Gap of an XYZ ferromagnet at its factorizing field on the honeycomb lattice with a site on every edge

Spins ½ sit on the honeycomb lattice with a site on every edge (each corner site has 3 neighbours; each edge site has 2 neighbours). H sums a term h over the bonds: P + 2Q, where P projects on |↑↑⟩ − 2|↓↓⟩ and Q on the singlet. Bound the least nonzero level Δ in the limit of large tori.

All bounds are rounded outwards (lower ones down, upper ones up). The percentage width comes from the printed bounds.

In Pauli matrices, h = 3/4 − (7/10)XX′ − (3/10)YY′ − (1/4)ZZ′ − (3/20)(Z + Z′). The two uniform products of |↑⟩ ± (√2/2)|↓⟩ have zero energy, and overlap by 1/3 per site.

Upper bounds. Call one ground state's spin 0 and the orthogonal spin 1. Then h gives 01 the energy 7/5 and 11 the energy 1/5, with amplitude −3/5 for 01 ↔ 10 and −√2/5 for 01 ↔ 11. Waves of a few flips become orthogonal to both ground states on large tori. One flip spread evenly over all sites costs 12/5 × 4/5 = 48/25. The normalized uniform waves of one flip on corner sites, one flip on edge sites and two on bonds have the matrix [[21/5,−3√6/5,−√6/5], [−3√6/5,14/5,−2/5], [−√6/5,−2/5,22/5]], whose lowest level gives Δ ≤ 1.74. The best one-flip Bloch wave found gives Δ ≤ 1.88. Bloch waves of all configurations within 1, 2, 3 moves of one flip (11, 29, 81 per cell, 0.05 s) give 1.74, 1.70, 1.68, and 87.8% of the best one's weight is on single flips. Allowing up to 5 moves gains nothing in the first 3 digits.

Lower bounds come from H² ≥ γH. In H², products of disjoint bonds are ≥ 0, and adjacent ones obey {h,h′} ≥ −c(h + h′), with c set by the worse parity sector of three spins:
on ↓↑↑, ↑↓↑, ↑↑↓, ↓↓↓: h + h′ = [[6,−5,0,−2], [−5,10,−5,0], [0,−5,6,−2], [−2,0,−2,8]]/5, {h,h′} = [[10,−30,29,−18], [−30,50,−30,20], [29,−30,10,−18], [−18,20,−18,32]]/25, c = 19/30
Also h ≤ h² ≤ 2h. So each bond is left with γ = 1 − 3 × 19/30 ≈ −0.90, which proves nothing.

Knabe's argument squares the star of bonds at each site, which counts each adjacent pair once and each h² twice. The star of 3 at corner sites has gap ≥ 0.851 (a root of 25x³ − 200x² + 441x − 246) and the star of 2 at edge sites has gap (21 − √161)/10 ≥ 0.831. Then each bond is left with γ = 0.851 + 0.831 − 2 ≈ −0.32, which proves nothing.

A semidefinite program instead splits H² − γH, sharing out its nearby products and each P and Q among clusters so that every cluster's operator is ≥ 0:
clusters added | shapes so far | unknown weights | Δ ≥ | seconds
three connected sites | 2 | 4 | fails (≈ −0.067) | 0.01
a site with its neighbours and all their mutual bonds | 3 | 7 | 0.508 | 0.04
all connected sets of 4 | 4 | 16 | 0.574 | 0.05
all connected sets of 5 | 7 | 42 | 0.653 | 0.1
Without the products of disjoint bonds, the last row would give 0.545.

So 0.653 ≤ Δ ≤ 1.68, a width of 61% of the upper bound.